A trapped atom with Weyl spin–orbit coupling

A spin-½ particle in three continuum dimensions has H = ½p² + ½r² + 0.25σ·p + ½σ·L, with Pauli matrices σ and ħ = m = 1. Enclose E, the third level of total angular momentum J = 3/2.

Bounds, including intermediate ones, are rounded outwards (lower ones down, upper ones up). Relative gaps and percentages come from the printed numbers.

The oscillator states (n, ℓ) in this sector have ℓ = 1 or 2, and energy 2n + ℓ + 3/2. On them σ·L = 1 and −3. The term in σ·p joins (n, 1) to (n, 2), with the squared element 0.0625(n + 5/2), and (n, 2) to (n + 1, 1), with 0.0625(n + 1). The sector is a chain with energies aᵢ and bonds bᵢ from i to i + 1:
i | n, ℓ | aᵢ | bᵢ²
0 | 0, 1 | 3 | 5/32
1 | 0, 2 | 2 | 0.0625
2 | 1, 1 | 5 | 7/32
3 | 1, 2 | 4 | 0.125
4 | 2, 1 | 7 | 9/32
5 | 2, 2 | 6 | 0.1875
6 | 3, 1 | 9 | 0.34375
7 | 3, 2 | 8 | 0.25

Cutting the chain gives upper bounds. For lower bounds, Cauchy–Schwarz trades each bond b of the tail for shifts −w and −b²/w of its two sites. If the tail then stays above ε, there are at most as many levels below ε as negative pivots dᵢ = aᵢ − ε − bᵢ²/dᵢ₊₁.

Keep 3 sites, with w alternating between 1.3 and 0.064 from b₂ on. Site 3 becomes 4 − 0.064 − (7/32)/1.3 ≥ 3.7, and site 4 becomes 7 − 1.3 − 0.125/0.064 ≥ 3.7. Every two sites these rise by 2.0 and 1.0. At ε = 3.6:
  d₂ = 1.4 − 1.3 ≈ 0.100
  d₁ = −1.6 − 0.0625/0.100 ≈ −2.23
  d₀ = −0.6 + (5/32)/2.23 ≈ −0.53
With two negative pivots, E ≥ 3.6. The plain cut at ε = 5.1 has
  d₂ = −0.1
  d₁ = −3.1 + 0.0625/0.100 ≈ −2.48
  d₀ = −2.1 + (5/32)/2.48 ≈ −2.0
With three negative pivots, E ≤ 5.1.

Keep 6 sites, with w alternating between 0.037 and 0.083 from b₅ on. Site 6 becomes 9 − 0.083 − 0.1875/0.037 ≥ 3.849432, and site 7 becomes 8 − 0.037 − 0.34375/0.083 ≥ 3.821433. Every two sites these rise by 0.31 and 1.2. At ε = 3.785093:
  d₅ = 2.214907 − 0.037 ≈ 2.177907
  d₄ = 3.214907 − (9/32)/2.177907 ≈ 3.0857693
  d₃ = 0.214907 − 0.125/3.0857693 ≈ 0.17439846
  d₂ = 1.214907 − (7/32)/0.17439846 ≈ −0.0394045
  d₁ = −1.785093 + 0.0625/0.0394045 ≈ −0.19898
  d₀ = −0.785093 + (5/32)/0.19898 ≈ 0.00016
With two negative pivots, E ≥ 3.785093. The plain cut at ε = 3.785118 has
  d₅ = 2.214882
  d₄ = 3.214882 − (9/32)/2.214882 ≈ 3.08790007
  d₃ = 0.214882 − 0.125/3.08790007 ≈ 0.174401415
  d₂ = 1.214882 − (7/32)/0.174401415 ≈ −0.03940828
  d₁ = −1.785118 + 0.0625/0.03940828 ≈ −0.199157
  d₀ = −0.785118 + (5/32)/0.199157 ≈ −0.00056
With three negative pivots, E ≤ 3.785118.

In exact arithmetic, with gaps relative to the oscillator energy 1:
sites | first w | lower | upper | relative gap | seconds
3 | 1.3 | 3.6 | 5.1 | 1.5 | 0.04
4 | 0.041 | 3.784 | 3.821 | 0.037 | 0.04
5 | 0.13 | 3.7850 | 3.7866 | 0.0016 | 0.04
6 | 0.037 | 3.785093 | 3.785118 | 2.5e-5 | 0.04
8 | 0.035 | 3.7850934366 | 3.7850934400 | 3.4e-9 | 0.04

The eigenstate's weights on sites 0 to 5 are about 7.6e-4, 0.0030, 0.1201, 0.8641, 0.0113 and 6.7e-4 (uncertified). Second-order perturbation theory from site 3 gives 4 − (7/32)/1 − 0.125/3 ≈ 3.7396, which is below the best lower bound by 4.5% of 1.

The lowest level at four values of J:
J | without σ·p | lower | upper
1/2 | 1.5 | 1.17962 | 1.17963
3/2 | 2 | 1.84432 | 1.84433
5/2 | 2.5 | 2.38107 | 2.38108
7/2 | 3 | 2.89671 | 2.89672
Of these, J = 1/2 is the lowest.